A lower bound worked in full for CH₃AlH₂, (4e, 4o)

The model geometry is Cs, with these bond lengths in Å: Al–C 1.96; C–H1, C–H3 1.10; C–H2 1.10; Al–H4 1.59; Al–H5 1.59. Angles: H2–C–Al 113°, H1–C–Al 111°, H4–Al–C 120°, H5–Al–C 121°. Dihedrals: H1–C–Al–H4 −59°, H2–C–Al–H4 180°, H5–Al–C–H2 0°. H is the Coulomb Hamiltonian of 4 electrons in the 4 natural orbitals of a ¹A′ CASSCF/cc-pVDZ solution, with 10 inner orbitals (9 a′, 1 a″) kept full.

Orbitals (Cs labels; main atomic weights):
1 (a′): σ(C–H1, C–H3); H1/H3 1s 45%, C 2p 36%
2 (a″): σ(C–H1, C–H3); C 2p 55%, H1/H3 1s 43%
3 (a′): σ*(C–H1, C–H3); H1/H3 1s 51%, C 2s 24%
4 (a″): σ*(C–H1, C–H3); H1/H3 1s 53%, C 2p 42%

With E_pq = Σ_σ a†_pσ a_qσ, and leaving out the constant energy of the nuclei and inner orbitals, H = Σ h_pq E_pq + ½ Σ (pq|rs)(E_pq E_rs − δ_qr E_ps). The integrals below, rounded to whole millihartrees (mEh), define this finite model, whose lower bounds say nothing about the continuum. Those not related to them by permutation symmetry are zero.
h₁₁ = −2168, h₂₂ = −1947, h₃₃ = −1278, h₄₄ = −1217, h₁₃ = −228, h₂₄ = −153
(11|11) = 585, (22|22) = 511, (33|33) = 604, (44|44) = 575, (11|22) = 513, (11|33) = 574, (11|44) = 521, (22|33) = 512, (22|44) = 520, (33|44) = 547
(12|12) = 126, (13|13) = 123, (14|14) = 50, (23|23) = 62, (24|24) = 116, (34|34) = 123
(11|13) = 87, (11|24) = 36, (12|14) = −33, (12|23) = −46, (12|34) = 114, (13|22) = 48, (13|24) = 93, (13|33) = 92, (13|44) = 64, (14|23) = 54, (14|34) = −41, (22|24) = 50, (23|34) = −54, (24|33) = 38, (24|44) = 76

Enclose its lowest singlet energy E by a trial state and a certificate short enough to check.

Energy bounds are rounded outwards (lower ones down, upper ones up), and floors on eigenvalues and the certificate's constant are rounded down. Gaps come from the printed energies.

The determinant Φ with occupations |2200⟩ has E₀ = 2h₁₁ + 2h₂₂ + (11|11) + (22|22) + 4(11|22) − 2(12|12) = −5334. These orthogonal functions have its spin:
E₃₁E₄₂Φ, with squared norm 4 and coupling to Φ 4(13|24) − 2(14|23) = 264
E₃₁²Φ/2, with coupling to Φ (13|13) = 123, lies −2h₁₁ + 2h₃₃ − (11|11) + (33|33) − 4(11|22) + 4(22|33) + 2(12|12) − 2(23|23) = 1923 above it
E₄₂²Φ/2, with coupling to Φ (24|24) = 116
E₃₂²Φ/2, with coupling to Φ (23|23) = 62
E₄₁²Φ/2, with coupling to Φ (14|14) = 50
On Φ and these, H − E₀ has the lower triangle [0; 264, 7878; 123, 144, 1923; 116, 144, 0, 1708; 62, −336, 126, 123, 1681; 50, −336, 123, 126, 0, 1940]. The coefficients 1, −0.03, −0.06, −0.06, −0.03, −0.02 give E ≤ −5334 − 26.2665/1.0121 ≤ −5359.95. Full CI, which is numerically exact, gives E ≤ −5367.523, so the correlation energy E₀ − E is 33.523 mEh.

On 4 electrons, H is a sum over pairs of K = (h + h′)/3 + v, where h and h′ act on the pair's two electrons and v is their repulsion. A singlet has on average 3 singlet and 3 triplet pairs. Each costs at least K's lowest eigenvalue for its spin (the D condition). The normalized pair 11 has 2×(−2168)/3 + 585 = −860.3, and 12 has (−2168 − 1947)/3 + 513 ± 126. Here are K's blocks, as rounded lower triangles, each with a floor on its eigenvalues that was proved by exact elimination.
Singlet 11, 13, 22, 24, 33, 44: [−860.3; 15.6, −451.7; 126.0, −65.1, −787.0; −46.7, 168.0, −1.4, −418.7; 123.0, 22.6, 62.0, −76.4, −248.0; 50.0, −58.0, 116.0, 35.4, 123.0, −236.3] ≥ −970.4
Singlet 12, 14, 23, 34: [−732.7; −48.0, −557.3; −74.0, 207.0, −501.0; 147.0, −53.0, −67.0, −161.7] ≥ −780.8
Triplet 12, 14, 23, 34: [−984.7; 18.0, −657.3; −18.0, 21.0, −625.0; 39.0, 29.0, −41.0, −407.7] ≥ −988.9
Triplet 13, 24: [−697.7; 60.0, −650.7] ≥ −738.7
So E ≥ −3×970.4 − 3×988.9 = −5877.9, a gap of 1522% of the correlation energy.

Holes give the Q condition. The full shell has the Fock elements F₁₁ = −2168 + 585 + 2×513 − 126 + 2×574 − 123 + 2×521 − 50 = 1334, F₂₂ = −1947 + 511 + 2×513 − 126 + 2×512 − 62 + 2×520 − 116 = 1350, F₃₃ = −1278 + 604 + 2×574 − 123 + 2×512 − 62 + 2×547 − 123 = 2284, F₄₄ = −1217 + 575 + 2×521 − 50 + 2×520 − 116 + 2×547 − 123 = 2245, F₁₃ = 262 and F₂₄ = 208, and the energy tr(h + F) = 603. Its 4 holes have −F for h and the same repulsion, and form 3 singlet and 3 triplet pairs.
Singlet 11, 13, 22, 24, 33, 44: [−304.3; −0.5, −509.0; 126.0, −65.1, −389.0; −46.7, 168.0, −27.3, −562.3; 123.0, 6.6, 62.0, −76.4, −918.7; 50.0, −58.0, 116.0, 9.4, 123.0, −921.7] ≥ −1064.5
Singlet 12, 14, 23, 34: [−255.7; −66.3, −622.0; −85.3, 207.0, −637.3; 147.0, −64.3, −85.3, −839.7] ≥ −891.6
Triplet 12, 14, 23, 34: [−507.7; −0.3, −722.0; −6.7, 21.0, −761.3; 39.0, 17.7, −22.7, −1085.7] ≥ −1090.9
Triplet 13, 24: [−755.0; 60.0, −794.3] ≥ −837.9
So E ≥ 603 − 3×1064.5 − 3×1090.9 = −5863.2, a gap of 1479%.

Subtracting squares first does better. Let γ_pq = ⟨E_pq⟩ and Γ_pq,rs = Σ_στ ⟨a†_pσ a†_qτ a_sτ a_rσ⟩ = Γ_qp,sr = Γ_rs,pq in a real state, so that ⟨H⟩ = Σ h_pq γ_pq + ½ Σ (pr|qs) Γ_pq,rs. ‖B‖² is ⟨B†B⟩ summed over any spin components, P†_pq = a†_p↑a†_q↓ + a†_q↑a†_p↓ (one term if p = q), and σ_pq = a†_p σ a_q with Pauli's matrices.
s₁ = ‖P†₁₂ − 0.3P†₂₃ − 0.21P†₁₄ + 0.09P†₃₄‖² = 2.2844 − 1.0441γ₁₁ − 1.09γ₂₂ − 0.0981γ₃₃ − 0.0522γ₄₄ + 0.6378γ₁₃ + 0.474γ₂₄ + Γ₁₂,₁₂ + Γ₁₂,₂₁ + 0.0441Γ₁₄,₁₄ + 0.0441Γ₁₄,₄₁ + 0.09Γ₂₃,₂₃ + 0.09Γ₂₃,₃₂ + 0.0081Γ₃₄,₃₄ + 0.0081Γ₃₄,₄₃ − 0.42Γ₁₂,₁₄ − 0.6Γ₁₂,₂₃ − 0.6Γ₁₂,₃₂ + 0.18Γ₁₂,₃₄ − 0.42Γ₁₂,₄₁ + 0.18Γ₁₂,₄₃ + 0.126Γ₁₄,₂₃ + 0.126Γ₁₄,₃₂ − 0.0378Γ₁₄,₃₄ − 0.0378Γ₁₄,₄₃ − 0.054Γ₂₃,₃₄ − 0.054Γ₂₃,₄₃
s₂ = ‖P†₂₂ + 0.65P†₁₁ + 0.1P†₃₃ + 0.1P†₄₄‖² = 1.4425 − 0.4225γ₁₁ − γ₂₂ − 0.01γ₃₃ − 0.01γ₄₄ + 0.21125Γ₁₁,₁₁ + 0.5Γ₂₂,₂₂ + 0.005Γ₃₃,₃₃ + 0.005Γ₄₄,₄₄ + 0.65Γ₁₁,₂₂ + 0.065Γ₁₁,₃₃ + 0.065Γ₁₁,₄₄ + 0.1Γ₂₂,₃₃ + 0.1Γ₂₂,₄₄ + 0.01Γ₃₃,₄₄
s₃ = ‖P†₂₂ − 0.79P†₁₃ − 0.33P†₂₄ + 0.08P†₄₄‖² = 2.4724 − 0.6241γ₁₁ − 1.1089γ₂₂ − 0.6241γ₃₃ − 0.1153γ₄₄ + 0.7128γ₂₄ + 0.6241Γ₁₃,₁₃ + 0.6241Γ₁₃,₃₁ + 0.5Γ₂₂,₂₂ + 0.1089Γ₂₄,₂₄ + 0.1089Γ₂₄,₄₂ + 0.0032Γ₄₄,₄₄ − 1.58Γ₁₃,₂₂ + 0.5214Γ₁₃,₂₄ + 0.5214Γ₁₃,₄₂ − 0.1264Γ₁₃,₄₄ − 0.66Γ₂₂,₂₄ + 0.08Γ₂₂,₄₄ − 0.0528Γ₂₄,₄₄
s₄ = ‖E₂₄ + 0.94E₁₃ + 0.15E₃₁ + 0.14E₄₂‖² = 0.0225γ₁₁ + 0.0196γ₂₂ + 0.8836γ₃₃ + γ₄₄ + 0.9061Γ₁₃,₃₁ + 1.0196Γ₂₄,₄₂ + 0.282Γ₁₁,₃₃ + 0.5632Γ₁₂,₃₄ + 1.922Γ₁₄,₃₂ + 0.28Γ₂₂,₄₄
s₅ = ‖σ₁₃ + 0.4σ₂₄ − 0.09σ₃₁ − 0.06σ₄₂‖² = 0.0243γ₁₁ + 0.0108γ₂₂ + 3γ₃₃ + 0.48γ₄₄ − 2.0162Γ₁₃,₁₃ − 1.0081Γ₁₃,₃₁ − 0.3272Γ₂₄,₂₄ − 0.1636Γ₂₄,₄₂ + 0.54Γ₁₁,₃₃ + 0.192Γ₁₂,₃₄ + 0.384Γ₁₂,₄₃ − 1.6216Γ₁₄,₂₃ − 0.8108Γ₁₄,₃₂ + 0.144Γ₂₂,₄₄
s₆ = ‖P†₁₁ − 0.51P†₂₄ + 0.08P†₃₃ + 0.01P†₁₃‖² = 1.5268 − 1.0001γ₁₁ − 0.2601γ₂₂ − 0.0065γ₃₃ − 0.2601γ₄₄ − 0.0216γ₁₃ + 0.5Γ₁₁,₁₁ + 0.0001Γ₁₃,₁₃ + 0.0001Γ₁₃,₃₁ + 0.2601Γ₂₄,₂₄ + 0.2601Γ₂₄,₄₂ + 0.0032Γ₃₃,₃₃ + 0.02Γ₁₁,₁₃ − 1.02Γ₁₁,₂₄ + 0.08Γ₁₁,₃₃ − 0.0102Γ₁₃,₂₄ + 0.0016Γ₁₃,₃₃ − 0.0102Γ₁₃,₄₂ − 0.0816Γ₂₄,₃₃
s₇ = ‖P†₁₃ − 0.19P†₂₄ − 0.1P†₁₁ − 0.03P†₃₃‖² = 2.0831 − 1.01γ₁₁ − 0.0361γ₂₂ − 1.0009γ₃₃ − 0.0361γ₄₄ + 0.26γ₁₃ + 0.005Γ₁₁,₁₁ + Γ₁₃,₁₃ + Γ₁₃,₃₁ + 0.0361Γ₂₄,₂₄ + 0.0361Γ₂₄,₄₂ + 0.00045Γ₃₃,₃₃ − 0.2Γ₁₁,₁₃ + 0.038Γ₁₁,₂₄ + 0.003Γ₁₁,₃₃ − 0.38Γ₁₃,₂₄ − 0.06Γ₁₃,₃₃ − 0.38Γ₁₃,₄₂ + 0.0114Γ₂₄,₃₃
s₈ = ‖E₂₃ + 0.89E₁₄ + 0.06E₃₂ + 0.05E₄₁‖² = 0.0025γ₁₁ + 0.0036γ₂₂ + γ₃₃ + 0.7921γ₄₄ + 0.7946Γ₁₄,₄₁ + 1.0036Γ₂₃,₃₂ + 0.089Γ₁₁,₄₄ + 0.2068Γ₁₂,₄₃ + 1.786Γ₁₃,₄₂ + 0.12Γ₂₂,₃₃

In ⟨H⟩ − 143s₁ − 190.7s₂ − 55s₃ − 224.3s₄ − 36.9s₅ − 62s₆ − 56s₇ − 208s₈, these coefficients change:
constant: −2.2844×143 − 1.4425×190.7 − 2.4724×55 − 1.5268×62 − 2.0831×56 ≥ −949.06
γ₁₁: −2168 + 1.0441×143 + 0.4225×190.7 + 0.6241×55 − 0.0225×224.3 − 0.0243×36.9 + 1.0001×62 + 1.01×56 − 0.0025×208 ≈ −1791.69
γ₂₂: −1947 + 1.09×143 + 190.7 + 1.1089×55 − 0.0196×224.3 − 0.0108×36.9 + 0.2601×62 + 0.0361×56 − 0.0036×208 ≈ −1526.84
γ₃₃: −1278 + 0.0981×143 + 0.01×190.7 + 0.6241×55 − 0.8836×224.3 − 3×36.9 + 0.0065×62 + 1.0009×56 − 208 ≈ −1688.18
γ₄₄: −1217 + 0.0522×143 + 0.01×190.7 + 0.1153×55 − 224.3 − 0.48×36.9 + 0.2601×62 + 0.0361×56 − 0.7921×208 ≈ −1589.91
γ₁₃: −456 − 0.6378×143 + 0.0216×62 − 0.26×56 ≈ −560.43
γ₂₄: −306 − 0.474×143 − 0.7128×55 ≈ −412.99
Γ₁₁,₁₁: 292.5 − 0.21125×190.7 − 0.5×62 − 0.005×56 ≈ 220.93
Γ₁₂,₁₂: 513 − 143 = 370
Γ₁₂,₂₁: 126 − 143 = −17
Γ₁₃,₁₃: 574 − 0.6241×55 + 2.0162×36.9 − 0.0001×62 − 56 ≈ 558.07
Γ₁₃,₃₁: 123 − 0.6241×55 − 0.9061×224.3 + 1.0081×36.9 − 0.0001×62 − 56 ≈ −133.37
Γ₁₄,₁₄: 521 − 0.0441×143 ≈ 514.69
Γ₁₄,₄₁: 50 − 0.0441×143 − 0.7946×208 ≈ −121.58
Γ₂₂,₂₂: 255.5 − 0.5×190.7 − 0.5×55 = 132.65
Γ₂₃,₂₃: 512 − 0.09×143 = 499.13
Γ₂₃,₃₂: 62 − 0.09×143 − 1.0036×208 ≈ −159.62
Γ₂₄,₂₄: 520 − 0.1089×55 + 0.3272×36.9 − 0.2601×62 − 0.0361×56 ≈ 507.94
Γ₂₄,₄₂: 116 − 0.1089×55 − 1.0196×224.3 + 0.1636×36.9 − 0.2601×62 − 0.0361×56 ≈ −130.8
Γ₃₃,₃₃: 302 − 0.005×190.7 − 0.0032×62 − 0.00045×56 ≈ 300.82
Γ₃₄,₃₄: 547 − 0.0081×143 ≈ 545.84
Γ₃₄,₄₃: 123 − 0.0081×143 ≈ 121.84
Γ₄₄,₄₄: 287.5 − 0.005×190.7 − 0.0032×55 ≈ 286.37
Γ₁₁,₁₃: 174 − 0.02×62 + 0.2×56 = 183.96
Γ₁₁,₂₂: 126 − 0.65×190.7 ≈ 2.05
Γ₁₁,₂₄: −66 + 1.02×62 − 0.038×56 ≈ −4.89
Γ₁₁,₃₃: 123 − 0.065×190.7 − 0.282×224.3 − 0.54×36.9 − 0.08×62 − 0.003×56 ≈ 22.3
Γ₁₁,₄₄: 50 − 0.065×190.7 − 0.089×208 ≈ 19.09
Γ₁₂,₁₄: 72 + 0.42×143 = 132.06
Γ₁₂,₂₃: −92 + 0.6×143 = −6.2
Γ₁₂,₃₂: 96 + 0.6×143 = 181.8
Γ₁₂,₃₄: 186 − 0.18×143 − 0.5632×224.3 − 0.192×36.9 ≈ 26.85
Γ₁₂,₄₁: −66 + 0.42×143 = −5.94
Γ₁₂,₄₃: 108 − 0.18×143 − 0.384×36.9 − 0.2068×208 ≈ 25.08
Γ₁₃,₂₂: −92 + 1.58×55 = −5.1
Γ₁₃,₂₄: 228 − 0.5214×55 + 0.0102×62 + 0.38×56 ≈ 221.24
Γ₁₃,₃₃: 184 − 0.0016×62 + 0.06×56 ≈ 187.26
Γ₁₃,₄₂: 108 − 0.5214×55 + 0.0102×62 + 0.38×56 − 1.786×208 ≈ −270.25
Γ₁₃,₄₄: −82 + 0.1264×55 ≈ −75.05
Γ₁₄,₂₃: 228 − 0.126×143 + 1.6216×36.9 ≈ 269.82
Γ₁₄,₃₂: 186 − 0.126×143 − 1.922×224.3 + 0.8108×36.9 ≈ −233.2
Γ₁₄,₃₄: 128 + 0.0378×143 ≈ 133.41
Γ₁₄,₄₃: −82 + 0.0378×143 ≈ −76.59
Γ₂₂,₂₄: 100 + 0.66×55 = 136.3
Γ₂₂,₃₃: 62 − 0.1×190.7 − 0.12×208 = 17.97
Γ₂₂,₄₄: 116 − 0.1×190.7 − 0.08×55 − 0.28×224.3 − 0.144×36.9 ≈ 24.41
Γ₂₃,₃₄: −108 + 0.054×143 ≈ −100.28
Γ₂₃,₄₃: 76 + 0.054×143 ≈ 83.72
Γ₂₄,₃₃: −108 + 0.0816×62 − 0.0114×56 ≈ −103.58
Γ₂₄,₄₄: 152 + 0.0528×55 ≈ 154.9
Γ₃₃,₄₄: 123 − 0.01×190.7 ≈ 121.09
Sharing each, unrounded, among its equal moments gives new integrals, and a new K.
Singlet 11, 13, 22, 24, 33, 44: [−752.59; −2.01, −735.26; 2.05, −3.61, −752.59; −3.46, −24.51, −0.96, −661.78; 22.30, 0.32, 17.97, −73.24, −523.81; 19.09, −53.07, 24.41, 12.19, 121.09, −487.20] ≥ −755.41
Singlet 12, 14, 23, 34: [−753.18; −5.77, −734.09; −5.60, 18.31, −732.16; 25.96, −65.00, −77.11, −425.01] ≥ −755.40
Triplet 12, 14, 23, 34: [−719.18; 0.17, −490.92; −0.60, 251.51, −412.92; 0.89, 11.60, −23.17, −668.70] ≥ −719.21
Triplet 13, 24: [−468.52; 245.74, −400.18] ≥ −682.46
So E ≥ −949.06 − 3×755.41 − 3×719.21 = −5372.92, a gap of 16%, and with the short trial state −5372.92 ≤ E ≤ −5359.95.

What each square buys, with the weights optimized afresh each time:
square | E ≥ with those up to it | E ≥ with all but it
s₁ | −5658 | −5642
s₂ | −5465.1 | −5613
s₃ | −5417.7 | −5399.9
s₄ | −5394.6 | −5411.3
s₅ | −5388.8 | −5378.8
s₆ | −5385.0 | −5384.9
s₇ | −5380.4 | −5382.1
s₈ | −5372.3 | −5380.4

A semidefinite program over all squares of aa, a†a† and a†a (DQG) certifies −5368.442 (a gap of 2.7%, in 0.03 s). Adding T1 and T2′, the sums of two squares of cubic operators whose three-electron terms cancel, gives −5367.529 (a gap of 0.018%, in 0.07 s).